Ground-state positivity for a compass model on an open chain of five sites

Each site has a spin ½ with Pauli matrices X, Y, Z, and a string is a product of these. Without a trial state, bound ⟨O⟩ from below in every ground state, for
  (a) H = 2X₁X₂ + 2Z₂Z₃ − 3X₃X₄ − 3Z₄Z₅
    O = −Z₂Z₃
  (b) H = Z₁Z₂ − X₂X₃ − Z₃Z₄ + X₄X₅
    O = Z₃Z₄
  (c) H = −4X₁X₂ − 3Y₂Y₃ − 3Z₃Z₄ − 4X₄X₅
    O = Y₂Y₃
  (d) H = −2X₁X₂ − Z₂Z₃ − X₃X₄ − 2Z₄Z₅
    O = X₃X₄

Lower bounds are rounded down. Percentages come from the rounded numbers as printed.

(a) No operator A can lower a ground state's energy E₀, so ⟨A†[H, A]⟩ = ⟨A†(H − E₀)A⟩ ≥ 0. Write Re for the Hermitian part. Squares have nonnegative means in any state. A commutator with H has mean 0 in any eigenstate. Take
  A₁ = 5X₁X₂ − 2iX₁Y₂Z₃
    [H, A₁] = 8Z₂Z₃ + 20iX₁Y₂Z₃ − 8X₁X₂ + 12X₁Y₂Y₃X₄
    Re(A₁†[H, A₁]) = −80 − 16X₁X₂ − 116Z₂Z₃ + 24X₃X₄
  A₂ = 4Z₂Z₃ − 2X₁X₂ + iX₁Y₂Z₃ − 3iZ₂Y₃X₄
    A₂†A₂ = 30 + 8X₁X₂ − 24X₃X₄ + 4Z₂Z₃ + 12X₁Y₂Y₃X₄ − 6X₁X₂X₃X₄
  i[H, X₁Y₂Z₃]/2 = −2Z₂Z₃ + 2X₁X₂ − 3X₁Y₂Y₃X₄, whose mean is 0
Let W = Re(A₁†[H, A₁]) + A₂†A₂ + 4(i[H, X₁Y₂Z₃]/2), and compare it with O term by term:
operator | coefficient in W | in 120·O
Z₂Z₃ | −116 + 4 + 4·(−2) = −120 | −120
X₁X₂ | −16 + 8 + 4·2 = 0 | 0
X₃X₄ | 24 − 24 = 0 | 0
X₁Y₂Y₃X₄ | 12 + 4·(−3) = 0 | 0
X₁X₂X₃X₄ | −6 | 0
1 | −80 + 30 = −50 | 0
So 120·O = W + 50 + 6X₁X₂X₃X₄. As ⟨W⟩ ≥ 0 and no string's mean exceeds 1 in size, ⟨O⟩ ≥ (50 − 6)/120 = 11/30 ≥ 0.3666.

Numerically (uncertified) the least mean is 0.546, of which the bound proves 67%.

(b) Take
  A₁ = 11X₄ + 5iZ₃Y₄
    [H, A₁] = −10X₂Y₃Y₄ − 22iZ₃Y₄ − 10X₄ − 10Z₃Z₄X₅
    Re(A₁†[H, A₁]) = −220 + 50X₂X₃ + 292Z₃Z₄ − 50X₄X₅
  A₂ = 6 − 4X₂X₃ + 3X₄X₅ − 2iX₂Y₃Z₄
    A₂†A₂ = 65 − 48X₂X₃ + 36X₄X₅ − 24X₂X₃X₄X₅ − 16Z₃Z₄ − 12X₂Y₃Y₄X₅
  i[H, Z₃Y₄X₅]/2 = −X₂Y₃Y₄X₅ − X₄X₅ − Z₃Z₄, whose mean is 0
Let W = Re(A₁†[H, A₁]) + A₂†A₂ − 12(i[H, Z₃Y₄X₅]/2):
operator | in W | in 288·O
Z₃Z₄ | 292 − 16 − 12·(−1) = 288 | 288
X₂X₃ | 50 − 48 = 2 | 0
X₄X₅ | −50 + 36 − 12·(−1) = −2 | 0
X₂X₃X₄X₅ | −24 | 0
X₂Y₃Y₄X₅ | −12 − 12·(−1) = 0 | 0
1 | −220 + 65 = −155 | 0
So 288·O = W + 155 − 2X₂X₃ + 2X₄X₅ + 24X₂X₃X₄X₅. Thus ⟨O⟩ ≥ (155 − 2 − 2 − 24)/288 = 127/288 ≥ 0.4409.

Numerically the least mean is 0.577, of which the bound proves 76%.

(c) Take
  A₁ = 5X₁X₂ − 2iX₁Z₂Y₃
    [H, A₁] = 16Y₂Y₃ + 30iX₁Z₂Y₃ − 12X₁X₂ + 12X₁Z₂X₃Z₄
    Re(A₁†[H, A₁]) = −120 + 32X₁X₂ + 174Y₂Y₃ + 24Z₃Z₄
  A₂ = 5Y₂Y₃ − 2Z₃Z₄ + 3iX₁Z₂Y₃ − 2iY₂X₃Z₄
    A₂†A₂ = 42 − 30X₁X₂ − 20Z₃Z₄ − 12X₁Z₂X₃Z₄ − 8Y₂Y₃ + 12X₁X₂Z₃Z₄
  i[H, X₁Z₂Y₃]/2 = −4Y₂Y₃ + 3X₁X₂ − 3X₁Z₂X₃Z₄, whose mean is 0
Let W = 4Re(A₁†[H, A₁]) + 3A₂†A₂ − 12(i[H, X₁Z₂Y₃]/2):
operator | in W | in 720·O
Y₂Y₃ | 4·174 + 3·(−8) − 12·(−4) = 720 | 720
X₁X₂ | 4·32 + 3·(−30) − 12·3 = 2 | 0
Z₃Z₄ | 4·24 + 3·(−20) = 36 | 0
X₁Z₂X₃Z₄ | 3·(−12) − 12·(−3) = 0 | 0
X₁X₂Z₃Z₄ | 3·12 = 36 | 0
1 | 4·(−120) + 3·42 = −354 | 0
So 720·O = W + 354 − 2X₁X₂ − 36Z₃Z₄ − 36X₁X₂Z₃Z₄. Thus ⟨O⟩ ≥ (354 − 2 − 36 − 36)/720 = 7/18 ≥ 0.3888.

Numerically the least mean is 0.514, of which the bound proves 76%.

(d) Take
  A₁ = 3Z₄Z₅ − iX₃Y₄Z₅
    [H, A₁] = −2Z₂Y₃Y₄Z₅ + 6iX₃Y₄Z₅ − 2Z₄Z₅ + 4X₃X₄
    Re(A₁†[H, A₁]) = −12 + 2Z₂Z₃ + 20X₃X₄ + 4Z₄Z₅
  A₂ = 4X₃X₄ − Z₂Z₃ + iZ₂Y₃X₄ + 3iX₃Y₄Z₅
    A₂†A₂ = 27 − 8Z₂Z₃ − 24Z₄Z₅ − 2X₃X₄ + 6Z₂Y₃Y₄Z₅ + 6Z₂Z₃Z₄Z₅
  i[H, X₃Y₄Z₅]/2 = Z₂Y₃Y₄Z₅ + Z₄Z₅ − 2X₃X₄, whose mean is 0
Let W = 15Re(A₁†[H, A₁]) + 2A₂†A₂ − 12(i[H, X₃Y₄Z₅]/2):
operator | in W | in 320·O
X₃X₄ | 15·20 + 2·(−2) − 12·(−2) = 320 | 320
Z₂Z₃ | 15·2 + 2·(−8) = 14 | 0
Z₄Z₅ | 15·4 + 2·(−24) − 12 = 0 | 0
Z₂Y₃Y₄Z₅ | 2·6 − 12 = 0 | 0
Z₂Z₃Z₄Z₅ | 2·6 = 12 | 0
1 | 15·(−12) + 2·27 = −126 | 0
So 320·O = W + 126 − 14Z₂Z₃ − 12Z₂Z₃Z₄Z₅. Thus ⟨O⟩ ≥ (126 − 14 − 12)/320 = 5/16 = 0.3125.

Numerically the least mean is 0.408, of which the bound proves 77%.